Searching for the best lower bound from a fixed number of operators: one empty orbital and two lone pairs of CS at 2.75 Å

CS, with its nuclei 2.75 Å apart along z. We keep 4 electrons in 3 localized RHF/cc-pVDZ orbitals, and freeze the other 18. Filled in the mean field: 1 = s(C), 2 = p(S). Empty: 3 = p(C).

Let a_p and b_p remove an up and a down electron from orbital p, and E_pq = a_p†a_q + b_p†b_q. Then H = Σ h_pq E_pq + ½ Σ (pq|rs) (E_pq E_rs − δ_qr E_ps) is defined by these rounded integrals, with h_pq = h_qp and (pq|rs) = (qp|rs) = (rs|pq). Any others are set to zero. That can drop small repulsion integrals, apart from their mean field, which we add to h. With that and the rounding, this H is only a model of the active space. Energies are in millihartree.
h11 = −1752, h22 = −1205, h33 = −1369, h23 = −25
(11|11) = 578, (11|22) = 191, (11|33) = 569, (22|22) = 462, (22|33) = 189, (33|33) = 604
(13|13) = 116, (23|23) = 6
(11|23) = 33, (22|23) = −29, (33|23) = 35
(12|13) = 11

E₀ is the lowest energy of this finite-basis H for 4 electrons with total spin 0. ⟨H⟩ is linear in the moments γ_pq = ⟨E_pq⟩ and Γ(pq|rs) = ⟨E_pq E_rs⟩ − δ_qr γ_ps, the spin-free one- and two-electron reduced density matrices (RDMs). As H is real, we can take the state to be real, with γ_pq = γ_qp and Γ(pq|rs) = Γ(rs|pq) = Γ(qp|sr). Minimizing ⟨H⟩ over all values of the moments that meet a chosen set of necessary conditions is a semidefinite program, and gives a lower bound (the variational 2-RDM method, or bootstrap).

Our operators are the excitations E_pq, the triplet excitations M_pq = √6 b_p†a_q, the singlet pairs S_pq = b_q a_p + b_p a_q, the triplet pairs T_pq = √6 a_q a_p, the hole pairs S† and T†, and c_p = √2 a_p and c†. The square roots only clear fractions. Averaging a state over all directions of its spin leaves γ and Γ unchanged, so we always do so, for trial states too. Then γ and Γ determine the averages of our operators' products. Normal ordering gives
⟨E_pq†E_rs⟩ = δ_pr γ_qs + Γ(qp|rs)
⟨M_pq†M_rs⟩ = 3δ_pr γ_qs − Γ(qp|rs) − 2Γ(qs|rp)
⟨S_pq†S_rs⟩ = Γ(pr|qs) + Γ(ps|qr)
For holes, add 2δ_pq w_rs + 2δ_rs w_pq − δ_ps w_rq − δ_rq w_ps to each Γ(pq|rs), where w = δ − γ.

The N-representability conditions that we impose are:
- Sum rules, two for the number of electrons and one for the total spin: R = Σ γ_pp − 4, R_pq = Σ_r Γ(pq|rr) − 3γ_pq and V_pq = Σ_r Γ(pr|rq) are zero.
- Box bounds: 0 ≤ γ_pp ≤ 2, 0 ≤ Γ(pp|qq) ≤ 4, and any other γ is within ±1 and Γ within ±2.
- ⟨A†A⟩ ≥ 0 for each single operator A above.
- The square O†O has ⟨O†O⟩ ≥ 0 for every real combination O of the operators in a chosen basis, so that their moment matrix ⟨A†B⟩ is positive semidefinite. It has a block for each type of operator, and the constant 1 counts as type E. Complete blocks give the P (S, T), Q (S†, T†) and G (E, M) conditions. With only two holes, Q alone would already be exact.

This H is small enough to diagonalize, so we do that first. To make a trial state, we take the main kets of the exact lowest state, and optimize and round their amplitudes. This trial state, which we don't normalize, gives an upper bound. In its kets, pq creates the singlet pair a_p†b_q† + a_q†b_p†, and pp creates a_p†b_p†.
ψ = 200|11 22⟩ − 29|22 33⟩ − 2|11 23⟩ − |11 33⟩
Its energy is U ≈ −4127.126, and its correlation energy, counted from its first ket, is 17.1. The orbitals hold 1.96, 2.00 and 0.04 electrons. By the gap we mean U minus the lower bound, and by a gain or loss a rise or fall of the lower bound. We also solve with complete blocks beforehand, and use that bound and E₀ to judge our progress and decide when to stop.

We start with an empty basis. The bound is then −4753.

We may add 10 operators, and want the smallest gap. We first choose them greedily. At each step we look for single operators or small groups that would rule out the current minimizer, and shortlist them, mainly by cheap estimates that use ψ. We try each candidate by solving again, and keep the one that raises the bound most per operator. Those that we show or work through are picked afterwards: the winner, and a sample that favours large gains and violations. Choices are made before rounding, and ties or very near ties are broken arbitrarily. Gains, losses and computed bounds follow from the rounded gaps, so a very small gain or loss shows as zero. Moments, matrix entries, weights and other diagnostics are each rounded from unrounded values, so they can disagree in the last digits, or show as zero when small. Numbers are computed in floating point unless they are called proved. Proved bounds are rounded outwards, and the windows between them come from the printed numbers, as do percentages. By the minimizer we mean the optimal moments, taken near their analytic centre if they aren't unique.

The dual solution is a certificate: it writes ⟨H⟩ as the bound plus nonnegative terms, such as weighted squares. A term's slack is its value in ψ, so the slacks add up to the gap and show where the bound, or ψ, falls short. In a tight certificate, an operator's square can therefore have a large weight only if the operator nearly annihilates ψ. A certificate's split into squares isn't unique, so squares that we quote in different places can come from different splits.

Step 1. The gap is 626. We try 22 candidates, and show 12.
Terms with most slack, taking at most one from each block: 116(2 + Γ(13|13)) has 199; 97(2 − Γ(22|23)) has 195.
(a) The minimizer has Γ(22|23) = 2 (−0.02 in ψ; coefficient −58 in ⟨H⟩, counting every term with this moment), γ23 = −0.67 (−0.02 in ψ; coefficient −50 in ⟨H⟩), γ22 = 2, γ33 = 0, Γ(22|22) = 2, Γ(22|33) = 0 and Γ(23|32) = 0. For O = M22 + M23,
⟨O†O⟩ = [3γ22 − 3Γ(22|22)] + [3γ33 − 2Γ(22|33) − Γ(23|32)] + 2[3γ23 − 3Γ(22|23)] = 0.00 + 0.00 − 16.02 = −16.02, against less than 0.1 in ψ.
Adding M22 and M23 would constrain Γ(22|23), whose box-bound term has slack 195. They gain 319.
(b) The minimizer has Γ(22|23) = 2 (−0.02 in ψ; coefficient −58 in ⟨H⟩) and Γ(12|13) = −2 (0.00 in ψ; coefficient 22 in ⟨H⟩). For A = S23†, B = S22† and C = S11†,
⟨A†A⟩ = 2 − γ22 − γ33 + Γ(22|33) + Γ(23|32) = 0
⟨A†B⟩ = −2γ23 + 2Γ(22|23) = 5.33, ⟨B†B⟩ = 4 − 4γ22 + 2Γ(22|22) = 0
⟨A†C⟩ = 2Γ(12|13) = −4, ⟨B†C⟩ = 2Γ(12|12) = 0, ⟨C†C⟩ = 4 − 4γ11 + 2Γ(11|11) = 0
So O = A − 0.8B + 0.6C has ⟨O†O⟩ = −13, against less than 0.1 in ψ.
Adding S11†, S22† and S23† would constrain Γ(22|23) and Γ(12|13), whose box-bound terms have slack 195 + 44 = 239. They gain 363.
Gains from other candidates: E13 and E31 → 204; M12 and M13 → 97; M13 and M31 → 215; M22, M23 and M33 → 353; S11, S23 and S33 → 317; S12 and S13 → 93; S11† and S23† → 44; S11†, S23† and S33† → 318; S11† and S33† → 215; S22† and S23† → 319.
We keep M22 and M23. The new certificate has M22 in the square of M23 + 0.67 M22, with weight 33.

In tables, O combines the new operators, and perhaps some already in the basis, so that its square has a negative average at the minimizer.

Step 2. The gap is 307. We try 22 candidates, and show 6.
Terms with most slack: 116(2 + Γ(13|13)) has 199; 22(2 + Γ(12|13)) has 44.
The off-diagonal moments that lower the minimizer's energy most, relative to ψ, are Γ(13|13) = −2 (−0.28 in ψ; coefficient 116 in ⟨H⟩), Γ(11|23) = −2 (−0.04 in ψ; coefficient 66 in ⟨H⟩) and Γ(12|31) = −2 (0.02 in ψ; coefficient 22 in ⟨H⟩).
The minimizer has Γ(13|13) = −2 (−0.28 in ψ; coefficient 116 in ⟨H⟩), γ11 = 2, γ33 = 0, Γ(11|11) = 2 and Γ(33|33) = 0. For O = S11† + 0.6 S33†,
⟨O†O⟩ = [4 − 4γ11 + 2Γ(11|11)] + 0.36[4 − 4γ33 + 2Γ(33|33)] + 2.4Γ(13|13) = 0.00 + 1.44 − 4.80 = −3.36, against 0.81 in ψ.
Adding S11† and S33† would constrain Γ(13|13), whose box-bound term has slack 199. They gain 215.
Other candidates:
add | O | ⟨O†O⟩ | in ψ | gain
E13, E31 | E13 + 0.6 E31 | −1.7 | 0.41 | 204
M11 | M11 − M23 | −12 | <0.1 | 34
M12, M13 | M12 − M13 | −12 | 0.2 | 34
M32 | M23 − 0.6 M32 | −5.0 | 2.1 | 12
M33 | M23 + M33 | −12 | <0.1 | 34
We keep S11† and S33†. To see why S11† and S33† go together, note that S11†|22 33⟩ = S33†|11 22⟩. These kets have amplitudes −29 and 200 in ψ, so they cancel in S11† + 0.14 S33†. Its square averages to 0.00010 in ψ, against 0.082 for S11† alone. The new certificate has S33† in the square of S11† + 0.15 S33†, with weight 197, and its cross terms with S33† supply all of the coefficient 116 of Γ(13|13) in ⟨H⟩.

Step 3. The gap is 91.9. We try 22 candidates, and show 8.
(a) The minimizer has Γ(12|13) = −2 (0.00 in ψ; coefficient 22 in ⟨H⟩), γ11 = 1.96, γ22 = 2, γ33 = 0.04, Γ(11|11) = 1.96, Γ(22|33) = 0.08 and Γ(23|32) = −0.04. For O = S11† + S23†,
⟨O†O⟩ = [4 − 4γ11 + 2Γ(11|11)] + [2 − γ22 − γ33 + Γ(22|33) + Γ(23|32)] + 4Γ(12|13) = 0.08 + 0.00 − 8.00 = −7.92, against 0.07 in ψ.
Adding S23† would constrain Γ(12|13) and Γ(23|33), whose box-bound terms have slack 44 + 11 = 55. It gains 63.6.
(b) The minimizer has Γ(12|13) = −2 (0.00 in ψ; coefficient 22 in ⟨H⟩) and Γ(11|23) = −2 (−0.04 in ψ; coefficient 66 in ⟨H⟩). For A = M13, B = M12 and C = M21,
⟨A†A⟩ = 3γ33 − 2Γ(11|33) − Γ(13|31) = 0.13
⟨A†B⟩ = 3γ23 − 2Γ(11|23) − Γ(12|31) = 6, ⟨B†B⟩ = 3γ22 − 2Γ(11|22) − Γ(12|21) = 0.13
⟨A†C⟩ = −3Γ(12|13) = 6, ⟨B†C⟩ = −3Γ(12|12) = 0, ⟨C†C⟩ = 3γ11 − 2Γ(11|22) − Γ(12|21) = 0
So O = A − 0.7B − 0.7C has ⟨O†O⟩ = −17, against 0.2 in ψ.
Adding M12, M13 and M21 would constrain Γ(12|13), Γ(12|31) and Γ(11|23), whose box-bound terms have slack 44 + 15 + 9 = 68. They gain 77.2, though none of them helps alone.
(c) The minimizer has Γ(12|31) = −2 (0.02 in ψ; coefficient 22 in ⟨H⟩) and Γ(11|23) = −2 (−0.04 in ψ; coefficient 66 in ⟨H⟩). For O = M11 − M23,
⟨O†O⟩ = [3γ11 − 3Γ(11|11)] + [3γ33 − 2Γ(22|33) − Γ(23|32)] + 2[Γ(11|23) + 2Γ(12|31)] = 0.00 + 0.00 − 12.00 = −12.00, against less than 0.1 in ψ.
Adding M11 would constrain Γ(12|31) and Γ(11|23), whose box-bound terms have slack 15 + 9 = 24. It gains 34.0.
Gains from other candidates: E13 and E21 → 43.9; E21 and E31 → 22.3; E23, E32 and E33 → 46.7; M33 → 34.0; S12 and S13 → 28.8.
We keep S23†, which puts a singlet pair into p(S) and p(C). Note that S23†|11 23⟩ = −S33†|11 22⟩. These kets have amplitudes −2 and 200 in ψ, so they cancel in S23† − 0.01 S33†. Its square averages to 0 in ψ, against 0.00039 for S23† alone. The new certificate has S23† in the square of S23† + 0.05 S11† − 0.023 S33†, with weight 109, and its cross terms with S23† supply all of the coefficient 22 of Γ(12|13) in ⟨H⟩.

Step 4. The gap is 28.32. We try 22 candidates, and show 9.
Terms with most slack: 8.0(2 + Γ(12|31)) has 16; 6.0(2 + Γ(23|23)) has 12.
(a) The minimizer has Γ(23|23) = −2 (−0.01 in ψ; coefficient 6 in ⟨H⟩). For A = M23 and B = M32,
⟨A†A⟩ = 3γ33 − 2Γ(22|33) − Γ(23|32) = 0.00
⟨A†B⟩ = −3Γ(23|23) = 6, ⟨B†B⟩ = 3γ22 − 2Γ(22|33) − Γ(23|32) = 5.86
So O = A − 0.6B has ⟨O†O⟩ = −5.1, against 2.1 in ψ.
Adding M32 would constrain Γ(23|23), whose box-bound term has slack 11.9. It gains 25.16.
(b) The minimizer has Γ(12|31) = −2 (0.02 in ψ; coefficient 22 in ⟨H⟩). For A = M11 and B = M23,
⟨A†A⟩ = 3γ11 − 3Γ(11|11) = 0
⟨A†B⟩ = −Γ(11|23) − 2Γ(12|31) = 3.09, ⟨B†B⟩ = 3γ33 − 2Γ(22|33) − Γ(23|32) = 0.00
So O = A − B has ⟨O†O⟩ = −6.2, against less than 0.01 in ψ.
Adding M11 would constrain Γ(12|31), whose box-bound term has slack 16.2. It gains 16.33.
(c) The minimizer has Γ(23|33) = 1.03 (0.00 in ψ; coefficient 70 in ⟨H⟩), Γ(22|33) = 0.09, Γ(23|32) = −0.04 and Γ(33|33) = 0.04. For O = S23 − S33,
⟨O†O⟩ = [Γ(22|33) + Γ(23|32)] + 2Γ(33|33) − 4Γ(23|33) = 0.05 + 0.08 − 4.12 = −3.99, against 0.12 in ψ.
Adding S23 and S33 gains 15.83.
Gains from other candidates: E12 and E13 → 15.62; E32 and E33 → 12.55; M33 → 16.33; S12 and S13 → 14.79; S22 and S23 → 11.51; S12† and S13† → 16.33.
We keep M32, which moves an electron from p(S) to p(C) and flips its spin.

If a square averages to −v at the minimizer, forcing it up to zero should raise the bound by about kv²/2, where k is its stiffness. A new operator often gains more than that, since it allows other squares too. One extra solve gives the stiffness of every square: 1/k = gᵀ(∇²Φ)⁻¹g, where g is the gradient of that average with respect to the independent moments, and Φ = −μ Σ log det is the interior-point solver's barrier, summed over the blocks and scalar inequalities, at the central path's point with μ = gap/200. These estimates can be a poor guide, so we leave them out at steps where box bounds account for much of the gap, and out of a step's table, or its set of worked examples, if that has an estimate far above the gap.

Step 5. The gap is 3.16. We try 11 candidates, and show 6.
Slack in each block or other part of the certificate, leaving out any that rounds to zero: M 1.77, S† 1.39.
Terms with most slack: the square of M22 + 0.09 M32 + 0.03 M23 with weight 32 has 1.8; the square of S23† − 0.1 S33† − 0.07 S11† with weight 62 has 1.4.
The minimizer has Γ(23|33) = 0.33 (0.00 in ψ; coefficient 70 in ⟨H⟩), γ33 = 0.06, Γ(23|32) = −0.03 and Γ(33|33) = 0.04. For O = E23 − 0.9 E33,
⟨O†O⟩ = [γ33 + Γ(23|32)] + 0.81[γ33 + Γ(33|33)] − 1.8Γ(23|33) = 0.03 + 0.08 − 0.59 = −0.48, against 0.067 in ψ.
Adding E23 and E33 would give the enlarged matrix the lowest eigenvalue −0.27, whose eigenvector's square has stiffness 91, which suggests a gain of 3.3, except that a gain can't exceed the gap. They gain 3.00.
Other candidates:
add | lowest eigenvector of the enlarged matrix | eigenvalue −v | eigenvector's square in ψ | k | kv²/2 | gain
E12, E13 | 0.7 E12 + 0.7 E13 | −0.29 | 0.041 | 63 | 2.6 | 2.42
M11 | 0.7 M11 − 0.7 M23 − 0.1 M32 − 0.05 M22 | −1.1 | 0.06 | 5.6 | 3.4 | 3.15
M33 | 0.7 M23 + 0.7 M33 + 0.06 M22 + 0.05 M32 | −1.0 | 0.01 | 7.5 | 3.8 | 3.15
S23, S33 | 0.7 S23 − 0.7 S33 | −0.58 | 0.062 | 18 | 3.0 | 2.63
S12†, S13† | 0.7 S12† + 0.7 S13† | −0.66 | 0 | 16 | 3.5 | 3.15
We keep M11, which flips the spin in s(C).

With 7 operators added, the bound is −4127.131 and the gap is 0.005. We stop here, because the gap is already small enough. From now on we allow only 7 operators, instead of 10.

Later choices can make earlier ones redundant, so we next try swaps. We take out each of the added operators in turn, try up to 20 likely others in its place, and list the best of them. For up to seven rounds we make the best swap, unless it gains very little. After the first round, a table may show only the best swap and a random sample of the others.

Swap 1. The gap is 0.005.
Slack by part: M 0.001, S† 0.004.
Terms with most slack: the square of S11† + 0.15 S33† + … with weight 196 has 0.004.
take out | gap without it | put in | gap then
M11 | 3.16 | M33 | 0.005
M22 | 159.8 | M33 | 0.005
M23 | 171.8 | S22† | 0.249
M32 | 11.99 | S22† | 0.005
S11† | 258.9 | – | –
S23† | 44.0 | S22† | 44.0
S33† | 214.9 | – | –
These swaps would gain very little, if anything, so we stop.

A greedy search favours the blocks that it has already opened. So for each block that lacks more than 3 operators at the start, we also try filling it first, and using the others only once it stops gaining. In both stages we undo any last steps that gain little per operator. These are the operators picked, with the gap after each:
Block E first: E13 and E31 → 422; E12 → 289.6; E23 and E33 → 40.5; E32 → 28.01; E21 → 17.95.
Block M first: M22 and M23 → 307; M11 → 272.9; M12, M13 and M31 → 15.69; M32 → 1.996.
Block S first: S11, S23 and S33 → 309; S22 → 131.4; S12 and S13 → 34.8.
Block S† first: S22† and S23† → 307; S11† → 262.9; S33† → 16.31; S12† and S13† → 0.005.
We also try a beam search, with a tighter shortlist. It extends each basis by only its most promising candidates, and keeps the best four such bases of each size, counting those with equal gaps as one. It ends with the same operators as the greedy search.

We could also work downwards, by completing blocks and pruning them. We try completing block E, block M or all the blocks together, but even that doesn't beat the greedy choice, so we don't prune them.

The greedy choice is still the best that we kept, with a gap of 0.005.

Completing every block, which gives all of P, Q and G, would leave a gap of 0.005. Adding the T1 and T2 conditions as well, ⟨O†O + OO†⟩ ≥ 0 for every cubic O, would leave 0.005.

For a proof in whole numbers, we take the conditions that we chose, and leave out operators or split blocks wherever that loses little. We then search for whole numbers near their sum-of-squares certificate for 100⟨H⟩, by lattice reduction and simulated annealing, having found nothing good enough for 20⟨H⟩ or 40⟨H⟩. Each Gram matrix Z below is given by its lower triangle. It is positive semidefinite, since in Gaussian elimination every pivot is positive, and so Σ Z_AB ⟨A†B⟩ ≥ 0.

M23: 18430
M11: −284 3920
M22: 2167 2432 3125
M32: −100 −27 −45 1
Pivots: 18430, 3916, 1318, 0.07

S11†: 19725
S23†: 550 6486
S33†: 2900 17 427
Pivots: 19725, 6471, 0.007

Single squares, with |O|² = O†O: 18972|S13†|²
Sum rules: −70164 R + 6308 R11 + 17656 R22 + 5978 R23 + 31620 R33 − 5098 V11 + 14819 V22 + 954 V23 − 2274 V33
Subtract the averages of all these from 100⟨H⟩. For example, these coefficients of 100⟨H⟩ split as follows:
γ23: −5000 = 13002 (M) − 68 (S†) − 17934 (sum rules)
Γ(11|23): 6600 = 622 (M) + 5978 (sum rules)
Γ(12|13): 2200 = 2200 (S†)
Γ(12|31): 2200 = 1244 (M) + 954 (sum rules) + 2 (remainder)
Γ(13|13): 11600 = 11600 (S†)
Γ(13|31): 11600 = 18972 (single squares) − 7372 (sum rules)
Γ(22|23): −5800 = −12732 (M) + 6932 (sum rules)
Γ(23|23): 600 = 600 (M)
Γ(23|32): 600 = −18431 (M) + 6486 (S†) + 12545 (sum rules)
Γ(23|33): 7000 = 68 (S†) + 6932 (sum rules)
The remainder is −412180 − 260γ22 + 7Γ(12|21) + 2Γ(12|31), which by the box bounds is at least −412718.
So E₀ ≥ −412718/100. The computed bound was −4127.131, so this shorter proof gives up 0.049.

With the trial state, we have proved −4127.180 ≤ E₀ ≤ −4127.126, a window of 0.054, or 0.32% of ψ's correlation energy. Our earlier diagonalization gave E₀ ≈ −4127.131, so the lower bound is off by 0.049 and the upper by 0.005.